BeHe₂⁷⁺ as a scalene triangle: a two-sided bound from Temple's inequality, with the next level bounded by Sturmians

An electron moves around these fixed nuclei, with positions (x, y, z) in bohr:
  1: charge 4 at (0.08, −0.01, 0)
  2: charge 2 at (−0.27, 0.2, 0)
  3: charge 2 at (−0.35, −0.12, 0)
E is the ground-state energy. In atomic units, without the constant repulsion between the nuclei, H = −∇²/2 + V, where V is the sum over the nuclei of −(charge)/(distance from the nucleus). Write Δ for ∇².
A variational calculation with many Gaussians gives E ≈ −17.998 (computed). It guides the search, but the proof does not rely on it. The task is to bound E from both sides, without a basis set. Proved bounds are rounded outwards at each step, and the window comes from the printed bounds.

Let E₁ be the next level among states that are even in z, as the lowest one is. On these states (H − E)(H − E₁) ≥ 0, as no level lies between. For a trial state with mean ⟨H⟩ < E₁ and variance σ² = ⟨H²⟩ − ⟨H⟩², that gives
  ⟨H⟩ − σ²/(E₁ − ⟨H⟩) ≤ E ≤ ⟨H⟩ (Temple's inequality).
E₁ may be replaced by a proved lower bound that is still above ⟨H⟩, but not by a variational estimate, which is too high. So first bound E₁ from below.

Let T = (k² − ∇²)/2. By the Birman–Schwinger principle, H has as many levels below −k²/2 as −kT⁻¹V has eigenvalues above k. For one nucleus of charge Z, that operator's eigenvalues are Z/n, and its eigenfunctions are the Sturmians of shell n, which are hydrogen-like orbitals that all have the exponent k. Keep the shells n ≤ N on each nucleus, and raise its other eigenvalues to Z/(N + 1). In the inner product ⟨f|T|g⟩, that gives
  −kT⁻¹V ≤ C + F,
where the number C is the sum of Z/(N + 1) over the nuclei, and F is the sum of Z(1/n − 1/(N + 1)) times the projection on each shell that is kept. F has finite rank, so its eigenvalues are those of a small matrix of the Sturmians' overlaps. These are polynomials times exponentials, such as (1 + kR) exp(−kR) for two 1s Sturmians a distance R apart. If C plus F's second largest eigenvalue on these states is at most k, then E₁ ≥ −k²/2. Each step tries one more shell on each group of nuclei, up to N = 3, and keeps the best if it gains enough. Here are the smallest such k, rounded up, as shells are added, where N is listed for the groups of nuclei {1}, {2} and {3}:
  N | size of the matrix | C | k | F's two largest eigenvalues | −k²/2, rounded down
  1, 1, 1 | 3 | 4.000 | 4.97 | 2.547, 0.968 | −12.4
  2, 1, 1 | 6 | 3.333 | 4.8 | 3.222, 1.466 | −11.6 (kept)
  1, 2, 1 | 6 | 3.667 | 4.82 | 2.859, 1.145 | −11.7
  1, 1, 2 | 6 | 3.667 | 4.82 | 2.848, 1.150 | −11.7
  3, 1, 1 | 12 | 3.000 | 4.78 | 3.555, 1.777 | −11.5
  2, 2, 1 | 9 | 3.000 | 4.62 | 3.551, 1.615 | −10.7
  2, 1, 2 | 9 | 3.000 | 4.61 | 3.544, 1.607 | −10.7 (kept)
  3, 1, 2 | 15 | 2.667 | 4.58 | 3.880, 1.913 | −10.5
  2, 2, 2 | 12 | 2.667 | 4.44 | 3.890, 1.765 | −9.9 (kept)
  2, 1, 3 | 15 | 2.833 | 4.56 | 3.710, 1.724 | −10.4
One more step, not shown, raises the bound by less than 5% of its distance from the computed E, so it is not kept. At k = 4.44, the condition was verified in interval arithmetic, which proves E₁ ≥ −9.9.

Terms that are alike share a coefficient, and are written as sums:
  Σ is over all the nuclei
  Σ_A is over nucleus 1
  Σ_B is over nucleus 2
  Σ_C is over nucleus 3
  Σ_K is over the pair (2, 3), 0.33 apart
  Σ_L is over the pair (1, 2), 0.41 apart
  Σ_M is over the pair (1, 3), 0.44 apart
  Σ_T is over the triple (1, 2, 3)
Inside a sum, a, b and d are the electron's distances from the first, second and third nucleus. So |∇a| = 1 and Δa = 2/a, and c = ∇a·∇b is the cosine of the angle between the directions to the two nuclei. Also r² = x² + y² + z².

Now take ψ = P, with P a combination of Slater-like functions, so that Hψ = VP − ΔP/2. The variance is the mean square of Hψ/ψ − ⟨H⟩, the deviation of the local energy. The tables of regions show where that is large, but do not steer the search. Each round scans a fixed list of functions, with exponents and constants sized from the variational calculation, skipping any that are nearly combinations of those in use. Of the candidates that do not raise ⟨H⟩ too far, it keeps the one that gives the least σ². The others shown are sampled afterwards, favouring a low σ² or ⟨H⟩ but leaving out near-ties with the one kept. These rounds are only computed, and the last state is then treated rigorously.

Using the computed E, draw an exponent at random near 0.9√(−2E), and round it. Start with equal orbitals on all the nuclei, P = Σ(exp(−5.8a)).
Then ⟨H⟩ ≈ −16.6 and σ² ≈ 130. Temple's correction is about 130/6.7 ≈ 19.

Round 1. The variance comes from these regions:
  region | probability | share of σ² | mean deviation there
  within 0.1 of nucleus 1 | 3% | 3% | 4
  within 0.1 of nucleus 2 | 4% | 40% | 26
  within 0.1 of nucleus 3 | 3% | 42% | 27
  in between | 85% | 15% | −2.1
  over 0.5 from every nucleus | 5% | under 0.5% | −2.5
Some of the candidates have these Laplacians:
  f = Σ_M((a + b) exp(−2.9a − 2.9b)), Δf = Σ_M((2/a − 5.8(a + b)/a + 2/b − 5.8(a + b)/b − 11.6(1 + c) + 16.82(1 + c)(a + b)) exp(−2.9a − 2.9b)).
  f = Σ_M(exp(−4.64a − 1.16b)), Δf = Σ_M((−9.28/a − 2.32/b + 1.3456(17 + 8c)) exp(−4.64a − 1.16b)).
  f = Σ_B(a exp(−5.8a)), Δf = Σ_B((2/a − 23.2 + 33.64a) exp(−5.8a)).
  f = Σ_M(exp(−2.9a − 5.8b)), Δf = Σ_M((−5.8/a − 11.6/b + 8.41(5 + 4c)) exp(−2.9a − 5.8b)).
With the coefficients that minimize σ² for each of the 90 candidates, the results include:
  function | its coefficient | ⟨H⟩ | σ²
  Σ_M((a + b) exp(−2.9a − 2.9b)) | 8.7 | −17.00 | 23.8
  Σ_M(exp(−4.64a − 1.16b)) | 10 | −17.66 | 15.5
  Σ_B(a exp(−5.8a)) | 4.9 | −16.67 | 34.2
  Σ_M(exp(−2.9a − 5.8b)) | −0.58 | −16.63 | 127
Keep Σ_M(exp(−4.64a − 1.16b)). Rounded, P = Σ(exp(−5.8a)) + 10 Σ_M(exp(−4.64a − 1.16b)).
Then ⟨H⟩ ≈ −17.7 and σ² ≈ 16. Temple's correction is about 16/7.8 ≈ 2.1.

Round 2. The variance comes from these regions:
  region | probability | share of σ² | mean deviation there
  within 0.1 of nucleus 1 | 7% | 60% | 9
  within 0.1 of nucleus 2 | 1% | 2% | −3
  within 0.1 of nucleus 3 | 1% | 7% | 5
  in between | 86% | 30% | −0.7
  over 0.5 from every nucleus | 5% | 1% | −1.1
Some of the candidates have these Laplacians:
  f = Σ_L(exp(−2.9a − 2.9b)), Δf = Σ_L((−5.8/a − 5.8/b + 16.82(1 + c)) exp(−2.9a − 2.9b)).
  f = z² exp(−10√(0.1 + r²)), Δf = (2 + 100r²z²/(0.1 + r²) + 10r²z²/((0.1 + r²)√(0.1 + r²)) − 70z²/√(0.1 + r²)) exp(−10√(0.1 + r²)).
  f = Σ_L(ab exp(−5a − 5b)), Δf = Σ_L((2a/b + 2b/a − 10a(2 + c) − 10b(2 + c) + 2c + 50ab(1 + c)) exp(−5a − 5b)).
With the coefficients that minimize σ² for each of the 89 candidates, the results include:
  function | its coefficient | ⟨H⟩ | σ²
  Σ_L(exp(−2.9a − 2.9b)) | 8.8 | −17.87 | 5.09
  z² exp(−10√(0.1 + r²)) | 170 | −17.69 | 14.1
  Σ_M((a + b) exp(−2.9a − 2.9b)) | 7.7 | −17.81 | 3.90
  Σ_T((a + b + d) exp(−2a − 2b − 2d)) | 6.4 | −17.89 | 3.18
  Σ_L(ab exp(−5a − 5b)) | 61 | −17.92 | 5.32
Keep Σ_T((a + b + d) exp(−2a − 2b − 2d)). Rounded, P = Σ(exp(−5.8a)) + 8 Σ_M(exp(−4.64a − 1.16b)) + 6 Σ_T((a + b + d) exp(−2a − 2b − 2d)).
Then ⟨H⟩ ≈ −17.90 and σ² ≈ 3.2. Temple's correction is about 3.2/8.0 ≈ 0.40.

Round 3. The variance comes from these regions:
  region | probability | share of σ² | mean deviation there
  within 0.1 of nucleus 1 | 5% | 9% | 1.3
  within 0.1 of nucleus 2 | 1% | 9% | −3.8
  within 0.1 of nucleus 3 | 1% | 7% | 1.5
  in between | 85% | 70% | −0.2
  over 0.5 from every nucleus | 8% | 5% | 1.3
Some of the candidates have these Laplacians:
  f = Σ_B(a exp(−20a)), Δf = Σ_B((2/a − 80 + 400a) exp(−20a)).
  f = Σ_C(exp(−5.8a)/(0.3 + a)), Δf = Σ_C((−11.6/(a(0.3 + a)) + 33.64/(0.3 + a) − 2/(a(0.3 + a)²) + 11.6/(0.3 + a)² + 2/(0.3 + a)³) exp(−5.8a)).
  f = Σ_L(exp(−2.9a − 2.9b)/(a + b)), Δf = Σ_L((−5.8/(a(a + b)) − 5.8/(b(a + b)) + 16.82(1 + c)/(a + b) − 2/(a(a + b)²) − 2/(b(a + b)²) + 11.6(1 + c)/(a + b)² + 4(1 + c)/(a + b)³) exp(−2.9a − 2.9b)).
  f = Σ_L((b − a) exp(−5.8b)), Δf = Σ_L((−2/a + 2/b − 11.6(b − a)/b + 11.6(c − 1) + 33.64(b − a)) exp(−5.8b)).
  f = Σ_M(exp(−2.9a − 2.9b)), Δf = Σ_M((−5.8/a − 5.8/b + 16.82(1 + c)) exp(−2.9a − 2.9b)).
With the coefficients that minimize σ² for each of the 88 candidates, the results include:
  function | its coefficient | ⟨H⟩ | σ²
  Σ_B(a exp(−20a)) | 0.91 | −17.892 | 3.15
  Σ_L(exp(−2.9a − 2.9b)) | 4.4 | −17.970 | 1.19
  Σ_C(exp(−5.8a)/(0.3 + a)) | −0.059 | −17.897 | 2.96
  Σ_L(exp(−2.9a − 2.9b)/(a + b)) | 0.74 | −17.926 | 2.12
  Σ_L((b − a) exp(−5.8b)) | no gain (meaning under about 1%)
  Σ_M(exp(−2.9a − 2.9b)) | 0.69 | −17.891 | 3.13
Keep Σ_L(exp(−2.9a − 2.9b)). Rounded, P = Σ(exp(−5.8a)) + 9 Σ_M(exp(−4.64a − 1.16b)) + 6 Σ_T((a + b + d) exp(−2a − 2b − 2d)) + 4 Σ_L(exp(−2.9a − 2.9b)).
Then ⟨H⟩ ≈ −17.97 and σ² ≈ 1.2. Temple's correction is about 1.2/8.1 ≈ 0.15.

Round 4. The variance comes from these regions:
  region | probability | share of σ² | mean deviation there
  within 0.1 of nucleus 1 | 4% | 6% | 0.1
  within 0.1 of nucleus 2 | 1% | 10% | 0.5
  within 0.1 of nucleus 3 | 1% | 7% | −2.2
  in between | 86% | 69% | −0.1
  over 0.5 from every nucleus | 8% | 8% | 1.0
Some of the candidates have these Laplacians:
  f = x exp(−10√(0.3 + r²)), Δf = (100r²x/(0.3 + r²) + 10r²x/((0.3 + r²)√(0.3 + r²)) − 50x/√(0.3 + r²)) exp(−10√(0.3 + r²)).
  f = Σ_K((b² − a²) exp(−10b)), Δf = Σ_K((20a²/b − 60b − 100a² + 40ac + 100b²) exp(−10b)).
  f = Σ_K(exp(−2.9a − 5.8b)), Δf = Σ_K((−5.8/a − 11.6/b + 8.41(5 + 4c)) exp(−2.9a − 5.8b)).
  f = Σ_K(exp(−2.9a − 2.9b)), Δf = Σ_K((−5.8/a − 5.8/b + 16.82(1 + c)) exp(−2.9a − 2.9b)).
  f = Σ_B(a² exp(−10a)), Δf = Σ_B((6 − 60a + 100a²) exp(−10a)).
  f = Σ_M(exp(−5.8a)/(0.3 + b)), Δf = Σ_M((−11.6/(a(0.3 + b)) + 33.64/(0.3 + b) − 2/(b(0.3 + b)²) + 11.6c/(0.3 + b)² + 2/(0.3 + b)³) exp(−5.8a)).
  f = Σ_K(exp(−1.16a − 4.64b)), Δf = Σ_K((−2.32/a − 9.28/b + 1.3456(17 + 8c)) exp(−1.16a − 4.64b)).
With the coefficients that minimize σ² for each of the 87 candidates, the results include:
  function | its coefficient | ⟨H⟩ | σ²
  x exp(−10√(0.3 + r²)) | no gain
  Σ_K((b² − a²) exp(−10b)) | no gain
  Σ_K(exp(−2.9a − 5.8b)) | 2.9 | −17.985 | 0.640
  Σ_K(exp(−2.9a − 2.9b)) | 4.4 | −17.980 | 0.557
  Σ_B(a² exp(−10a)) | 11 | −17.972 | 1.13
  Σ_M(exp(−5.8a)/(0.3 + b)) | −0.71 | −17.973 | 1.15
  Σ_K(exp(−1.16a − 4.64b)) | 2.0 | −17.983 | 0.728
Keep Σ_K(exp(−2.9a − 2.9b)). Rounded, P = Σ(exp(−5.8a)) + 18 Σ_M(exp(−4.64a − 1.16b)) + 8 Σ_T((a + b + d) exp(−2a − 2b − 2d)) + 7 Σ_L(exp(−2.9a − 2.9b)) + 4 Σ_K(exp(−2.9a − 2.9b)).
Then ⟨H⟩ ≈ −17.981 and σ² ≈ 0.56. Temple's correction is about 0.56/8.1 ≈ 0.069.

Round 5. The variance comes from these regions:
  region | probability | share of σ² | mean deviation there
  within 0.1 of nucleus 1 | 4% | 18% | 0.2
  within 0.1 of nucleus 2 | 2% | 6% | 0.6
  within 0.1 of nucleus 3 | 1% | 6% | −1.4
  in between | 86% | 64% | within ±0.05
  over 0.5 from every nucleus | 7% | 6% | 0.6
Some of the candidates have these Laplacians:
  f = Σ_K(exp(−5.8b)/(1 + a)), Δf = Σ_K((−11.6/(b(1 + a)) + 33.64/(1 + a) − 2/(a(1 + a)²) + 11.6c/(1 + a)² + 2/(1 + a)³) exp(−5.8b)).
With the coefficients that minimize σ² for each of the 86 candidates, the results include:
  function | its coefficient | ⟨H⟩ | σ²
  Σ_M(exp(−5.8a)/(0.3 + b)) | −1.4 | −17.986 | 0.502
  Σ_K(exp(−5.8b)/(1 + a)) | 0.91 | −17.983 | 0.482
  Σ_L(ab exp(−5a − 5b)) | 35 | −17.988 | 0.401
  Σ_L((b − a) exp(−5.8b)) | 0.82 | −17.983 | 0.430
  Σ_K(exp(−1.16a − 4.64b)) | 1.3 | −17.983 | 0.477
Keep Σ_L(ab exp(−5a − 5b)). Rounded, P = Σ(exp(−5.8a)) + 13 Σ_M(exp(−4.64a − 1.16b)) + 4 Σ_T((a + b + d) exp(−2a − 2b − 2d)) + 5 Σ_L(exp(−2.9a − 2.9b)) + 2.8 Σ_K(exp(−2.9a − 2.9b)) + 40 Σ_L(ab exp(−5a − 5b)).
Then ⟨H⟩ ≈ −17.988 and σ² ≈ 0.41. Temple's correction is about 0.41/8.1 ≈ 0.051.

Round 6. The variance comes from these regions:
  region | probability | share of σ² | mean deviation there
  within 0.1 of nucleus 1 | 4% | 25% | −0.3
  within 0.1 of nucleus 2 | 2% | 2% | 0.1
  within 0.1 of nucleus 3 | 1% | 5% | 0.2
  in between | 86% | 66% | within ±0.05
  over 0.5 from every nucleus | 7% | 2% | 0.10
Some of the candidates have these Laplacians:
  f = Σ_K(b² exp(−5.8a)), Δf = Σ_K((6 − 11.6b²/a + 33.64b² − 23.2bc) exp(−5.8a)).
  f = Σ_M(b² exp(−5.8a)), Δf = Σ_M((6 − 11.6b²/a + 33.64b² − 23.2bc) exp(−5.8a)).
  f = Σ_K((b − a) exp(−5.8b)), Δf = Σ_K((−2/a + 2/b − 11.6(b − a)/b + 11.6(c − 1) + 33.64(b − a)) exp(−5.8b)).
  f = x² exp(−10√(0.1 + r²)), Δf = (2 + 100r²x²/(0.1 + r²) + 10r²x²/((0.1 + r²)√(0.1 + r²)) − 70x²/√(0.1 + r²)) exp(−10√(0.1 + r²)).
  f = Σ_M((a² − b²) exp(−10a)), Δf = Σ_M((−60a + 20b²/a + 100a² − 100b² + 40bc) exp(−10a)).
  f = Σ_M((b² − a²) exp(−10b)), Δf = Σ_M((20a²/b − 60b − 100a² + 40ac + 100b²) exp(−10b)).
  f = Σ_B(a exp(−10a)), Δf = Σ_B((2/a − 40 + 100a) exp(−10a)).
With the coefficients that minimize σ² for each of the 85 candidates, the results include:
  function | its coefficient | ⟨H⟩ | σ²
  Σ_K(b² exp(−5.8a)) | −1.3 | −17.9894 | 0.373
  Σ_M(b² exp(−5.8a)) | 3.1 | −17.9926 | 0.175
  Σ_K((b − a) exp(−5.8b)) | 0.35 | −17.9891 | 0.389
  x² exp(−10√(0.1 + r²)) | 120 | −17.9936 | 0.261
  Σ_M((a² − b²) exp(−10a)) | −2.1 | −17.9880 | 0.243
  Σ_M((b² − a²) exp(−10b)) | 0.72 | −17.9893 | 0.369
  Σ_B(a exp(−10a)) | no gain
Keep Σ_M(b² exp(−5.8a)). Rounded, P = Σ(exp(−5.8a)) + 14 Σ_M(exp(−4.64a − 1.16b)) + 3.6 Σ_T((a + b + d) exp(−2a − 2b − 2d)) + 6 Σ_L(exp(−2.9a − 2.9b)) + 3.36 Σ_K(exp(−2.9a − 2.9b)) + 49 Σ_L(ab exp(−5a − 5b)) + 3 Σ_M(b² exp(−5.8a)).
Then ⟨H⟩ ≈ −17.993 and σ² ≈ 0.18. Temple's correction is about 0.18/8.1 ≈ 0.022.

Round 7. The variance comes from these regions:
  region | probability | share of σ² | mean deviation there
  within 0.1 of nucleus 1 | 4% | 10% | −0.1
  within 0.1 of nucleus 2 | 2% | 5% | 0.1
  within 0.1 of nucleus 3 | 1% | 8% | −0.1
  in between | 86% | 67% | −0.03
  over 0.5 from every nucleus | 7% | 10% | 0.4
Some of the candidates have these Laplacians:
  f = Σ_M(exp(−5.8a)/(1 + b)), Δf = Σ_M((−11.6/(a(1 + b)) + 33.64/(1 + b) − 2/(b(1 + b)²) + 11.6c/(1 + b)² + 2/(1 + b)³) exp(−5.8a)).
  f = Σ_A(a³ exp(−5.8a)), Δf = Σ_A((12a − 46.4a² + 33.64a³) exp(−5.8a)).
  f = Σ_B(a³ exp(−5.8a)), Δf = Σ_B((12a − 46.4a² + 33.64a³) exp(−5.8a)).
  f = Σ_L((a + b)² exp(−2.9a − 2.9b)), Δf = Σ_L((4(a + b)/a − 5.8(a + b)²/a + 4(a + b)/b − 5.8(a + b)²/b + 4(1 + c) − 23.2(1 + c)(a + b) + 16.82(1 + c)(a + b)²) exp(−2.9a − 2.9b)).
  f = Σ_M(exp(−5a − 5b)), Δf = Σ_M((−10/a − 10/b + 50 + 50c) exp(−5a − 5b)).
With the coefficients that minimize σ² for each of the 84 candidates, the results include:
  function | its coefficient | ⟨H⟩ | σ²
  Σ_M(exp(−5.8a)/(1 + b)) | no gain
  Σ_A(a³ exp(−5.8a)) | −5.5 | −17.9940 | 0.147
  Σ_B(a³ exp(−5.8a)) | −2.5 | −17.9932 | 0.168
  Σ_L((a + b)² exp(−2.9a − 2.9b)) | −2.4 | −17.9949 | 0.128
  Σ_M(exp(−5a − 5b)) | no gain
Keep Σ_L((a + b)² exp(−2.9a − 2.9b)). Rounded, P = Σ(exp(−5.8a)) + 15 Σ_M(exp(−4.64a − 1.16b)) + 6.3 Σ_T((a + b + d) exp(−2a − 2b − 2d)) + 6.3 Σ_L(exp(−2.9a − 2.9b)) + 3.4 Σ_K(exp(−2.9a − 2.9b)) + 44 Σ_L(ab exp(−5a − 5b)) + 4 Σ_M(b² exp(−5.8a)) − 2.4 Σ_L((a + b)² exp(−2.9a − 2.9b)).
Then ⟨H⟩ ≈ −17.995 and σ² ≈ 0.13. Temple's correction is about 0.13/8.1 ≈ 0.016.
One more round still finds a gain, but only seven rounds were planned, so stop here.

For the last state kept, integration with interval arithmetic on boxes, with separate bounds at the nuclei and far away, gives −17.9963 ≤ ⟨H⟩ ≤ −17.9936 and σ² ≤ 0.130. Temple's correction is at most 0.130/8.09 ≤ 0.0161, which proves −18.0124 ≤ E ≤ −17.9936, a window of 0.019.